Building Bazley's bound for ¹A′, ³A′ and ³A″ in CH₂⁶⁺ (isosceles triangle with apex angle 120°, R = 1 bohr)

Two electrons move in the continuum around fixed nuclei: C and H(2) are each a distance R from H(1), at an angle of 120°, where R = 1. In atomic units Ĥ = h₁ + h₂ + 1/r₁₂, with h = −∇²/2 − 6/r_C − 1/r_H(1) − 1/r_H(2). Energies omit the nuclear repulsion, 1/1 + 6/1 + 6/1.732 ≈ 10.464. The point group is Cs, with C at (0.33, 0, 0), H(1) at (−0.61, −0.33, 0) and H(2) at (−1.37, 0.33, 0). In each of the sectors ¹A′ (totally symmetric), ³A′ and ³A″ (transforming like z), the levels are E₀ ≤ E₁ ≤ …, with each multiplet counted once. Which configurations carry the lower bound on E₀?

Bounds are rounded outwards (lower ones down, upper ones up). Gaps and percentages come from the printed numbers.

The states of h below −1.55 are counted by the eigenvalues above 1 of its Birman–Schwinger kernel. Expanding that in 1950 Sturmians, with a bound on the rest, shows that eigenvalue number 31 is at most 0.96, so there are only 30: 20×a′ + 10×a″. Gaussian orbitals |i⟩ approximate those, and 11×a′ + 4×a″ more, marked °, allow for correlation. Bounds on their residuals prove h ≥ Σ eᵢ|i⟩⟨i| − 1.55(1 − P), where P projects on all 45. These are the main ones used below, with their radius about the centre of charge, their mean inverse distance from each kind of centre (which shows where they sit) and their e:

orbital | √⟨r²⟩ | ⟨1/r_C⟩ | ⟨1/r_H(1)⟩ | ⟨1/r_H(2)⟩ | e
1a′ | 0.436 | 6.00 | 1.00 | 0.58 | −19.596
2a′ | 0.816 | 1.45 | 1.77 | 0.87 | −6.876
3a′ | 0.913 | 1.53 | 0.92 | 0.60 | −5.961
1a″ | 0.913 | 1.54 | 0.90 | 0.57 | −5.933
4a′ | 1.2 | 1.55 | 0.67 | 0.46 | −5.608
5a′ | 1.4 | 0.90 | 1.05 | 1.41 | −4.115
2a″ | 1.5 | 0.79 | 0.84 | 0.71 | −3.391
7a′ | 1.8 | 0.73 | 0.80 | 0.54 | −3.202
4a″ | 2.0 | 0.73 | 0.54 | 0.40 | −2.886
10a′ | 2.3 | 0.72 | 0.43 | 0.33 | −2.727
11a′ | 2.3 | 0.61 | 0.65 | 0.75 | −2.251
7a″ | 2.9 | 0.46 | 0.47 | 0.42 | −1.926
10a″ | 3.5 | 0.43 | 0.34 | 0.28 | −1.709
21a′° | 1.9 | 1.19 | 1.03 | 0.69 | −1.099
11a″° | 2.0 | 1.21 | 0.65 | 0.47 | −0.622
24a′° | 1.9 | 1.20 | 1.42 | 0.66 | −0.385
25a′° | 1.9 | 1.20 | 1.44 | 0.56 | −0.193
14a″° | 0.64 | 4.24 | 0.99 | 0.58 | 8.721
29a′° | 0.61 | 4.53 | 1.15 | 0.63 | 8.757
31a′° | 0.59 | 9.78 | 0.97 | 0.57 | 14.887

Without repulsion a configuration has its bare energy, the sum of its e. A state with an electron outside P is only known to lie above −19.596 − 1.55 = −21.146, a ceiling on every bound from these orbitals. Bazley's projection restores part of the repulsion: by Cauchy–Schwarz, 1/r₁₂ is at least the operator that is (Q r₁₂ Q)⁻¹ on a set Q of configurations and 0 elsewhere, so that replacement lowers every level. A bound is set either by an eigenvalue of the matrix inside Q or by something left outside. Q starts from the lowest configuration. Each later step adds the lowest one outside if that holds the bound down, and otherwise the one that gains most at that step. The first few give a certificate: with their bare energies D on a diagonal and a rounded matrix M ≥ Q r₁₂ Q, completing squares in D + M⁻¹ − x leaves as many negative ones as there are eigenvalues below x. That is done with the exact M⁻¹ and shown rounded, without terms under 0.0005, and rounding M and x can leave it a little below the table's row for the same configurations. The conclusions use each table's last row, and not these short certificates.

¹A′ has 31·32/2 (a′⊗a′) + 14·15/2 (a″⊗a″) = 601 configurations. From above, 128 correlated Gaussians give −35.5693, which leaves 3.6227 to recover from bare (1a′)².

added to Q | its bare energy | bound set by | E₀ ≥ | recovered
(1a′)² | −19.596 − 19.596 = −39.192 | Q's matrix | −36.449 | 75.7%
1a′ 31a′° | −19.596 + 14.887 = −4.709 | Q's matrix | −36.385 | 77.5%
1a′ 4a′ | −19.596 − 5.608 = −25.204 | Q's matrix | −36.315 | 79.4%
1a′ 2a′ | −19.596 − 6.876 = −26.472 | Q's matrix | −36.283 | 80.3%
1a′ 24a′° | −19.596 − 0.385 = −19.981 | Q's matrix | −36.259 | 81.0%
1a′ 10a′ | −19.596 − 2.727 = −22.323 | Q's matrix | −36.235 | 81.6%
1a′ 25a′° | −19.596 − 0.193 = −19.789 | Q's matrix | −36.213 | 82.2%
all 601 |  | Q's matrix | −35.840 | 92.5%

For the first three, with x = −36.326:

rows of M | rows of M⁻¹, to four decimals | diagonal of D + M⁻¹ − x
0.366  −0.061  −0.085 | 2.8802  0.4754  0.2958 | 0.0142
−0.061  0.410  −0.065 | 0.4754  2.5448  0.2208 | 34.1618
−0.085  −0.065  0.932 | 0.2958  0.2208  1.1153 | 12.2373

The quadratic form is about 34.162(v₂ + 0.014v₁ + 0.006v₃)² + 12.236(v₃ + 0.024v₁)² + 0.0006v₁². Outside Q nothing is below 1a′ 2a′ at −26.472, so E₀ ≥ −36.326, against the table's −36.315.

³A′ has 31·30/2 (a′⊗a′) + 14·13/2 (a″⊗a″) = 556 configurations. From above, 256 correlated Gaussians give −25.2823, which leaves 1.1897 to recover from bare 1a′ 2a′.

added to Q | its bare energy | bound set by | E₀ ≥ | recovered
1a′ 2a′ | −19.596 − 6.876 = −26.472 | 1a′ 3a′ | −25.557 | 76.9%
1a′ 3a′ | −19.596 − 5.961 = −25.557 | Q's matrix | −25.437 | 87.0%
1a′ 5a′ | −19.596 − 4.115 = −23.711 | Q's matrix | −25.405 | 89.7%
1a′ 7a′ | −19.596 − 3.202 = −22.798 | Q's matrix | −25.395 | 90.5%
1a′ 21a′° | −19.596 − 1.099 = −20.695 | Q's matrix | −25.386 | 91.3%
1a′ 11a′ | −19.596 − 2.251 = −21.847 | Q's matrix | −25.375 | 92.2%
1a′ 29a′° | −19.596 + 8.757 = −10.839 | Q's matrix | −25.369 | 92.7%
all 556 |  | Q's matrix | −25.307 | 97.9%

For the first three, with x = −25.407:

rows of M | rows of M⁻¹, to four decimals | diagonal of D + M⁻¹ − x
0.967  −0.014  −0.251 | 1.0788  0.0031  0.1720 | 0.0138
−0.014  0.881  0.072 | 0.0031  1.1393  −0.0517 | 0.9893
−0.251  0.072  1.573 | 0.1720  −0.0517  0.6655 | 2.3615

The quadratic form is about 2.362(v₃ + 0.073v₁ − 0.022v₂)² + 0.988(v₂ + 0.007v₁)² + 0.0012v₁². Outside Q nothing is below 1a′ 4a′ at −25.204, so E₀ ≥ −25.407, against the table's −25.405.

³A″ has 31·14 (a′⊗a″) = 434 configurations. From above, 256 correlated Gaussians give −24.1979, which leaves 1.3311 to recover from bare 1a′ 1a″.

added to Q | its bare energy | bound set by | E₀ ≥ | recovered
1a′ 1a″ | −19.596 − 5.933 = −25.529 | Q's matrix | −24.384 | 86.0%
1a′ 4a″ | −19.596 − 2.886 = −22.482 | Q's matrix | −24.355 | 88.2%
1a′ 11a″° | −19.596 − 0.622 = −20.218 | Q's matrix | −24.340 | 89.3%
1a′ 10a″ | −19.596 − 1.709 = −21.305 | Q's matrix | −24.325 | 90.5%
1a′ 2a″ | −19.596 − 3.391 = −22.987 | Q's matrix | −24.311 | 91.5%
1a′ 14a″° | −19.596 + 8.721 = −10.875 | Q's matrix | −24.301 | 92.3%
1a′ 7a″ | −19.596 − 1.926 = −21.522 | Q's matrix | −24.291 | 93.0%
all 434 |  | Q's matrix | −24.227 | 97.8%

For the first three, with x = −24.343:

rows of M | rows of M⁻¹, to four decimals | diagonal of D + M⁻¹ − x
0.874  −0.224  −0.115 | 1.2004  0.1614  0.1128 | 0.0144
−0.224  1.838  −0.247 | 0.1614  0.5775  0.1022 | 2.4385
−0.115  −0.247  1.578 | 0.1128  0.1022  0.6579 | 4.7829

The quadratic form is about 4.783(v₃ + 0.024v₁ + 0.021v₂)² + 2.436(v₂ + 0.065v₁)² + 0.0013v₁². Outside Q nothing is below 1a′ 2a″ at −22.987, so E₀ ≥ −24.343, against the table's −24.340.

Taking out of the full Q every configuration with an orbital of one symmetry lowers the bounds by:

orbitals | ¹A′ | ³A′ | ³A″
a′ | 3.352 (to bare (1a′)²) | 1.165 (to bare 1a′ 2a′) | 1.302 (to bare 1a′ 1a″)
a″ | 0.056 | 0.006 | 1.302 (to bare 1a′ 1a″)

The full bounds took 43 s. In the vector that attains each (uncertified), the slack comes from the projected repulsion and from replacing h by e. Those two parts reach from the unrounded bound up to that vector's own true energy, and so need not add up to the gap to the Gaussians' upper bound. That gap is also given relative to the ionization energy (the ion's ground energy, from a separate trial function, less this level's upper bound: −19.580 + 35.569 = 15.989 for ¹A′, −19.580 + 25.282 = 5.702 for ³A′, −19.580 + 24.197 = 4.617 for ³A″).

sector | leading weights | true − projected repulsion | ⟨h₁ + h₂⟩ − bare | gap
¹A′ | (1a′)² 0.994, 1a′ 4a′ 0.0016, 1a′ 2a′ 0.0011 | 3.5060 − 3.2546 = 0.2514 | 0.0353 | 0.2707 (1.7%)
³A′ | 1a′ 2a′ 0.980, 1a′ 5a′ 0.010, 1a′ 4a′ 0.0044 | 1.1159 − 1.1092 = 0.0067 | 0.0203 | 0.0247 (0.43%)
³A″ | 1a′ 1a″ 0.980, 1a′ 4a″ 0.0089, 1a′ 2a″ 0.0065 | 1.2475 − 1.2356 = 0.0119 | 0.0198 | 0.0291 (0.63%)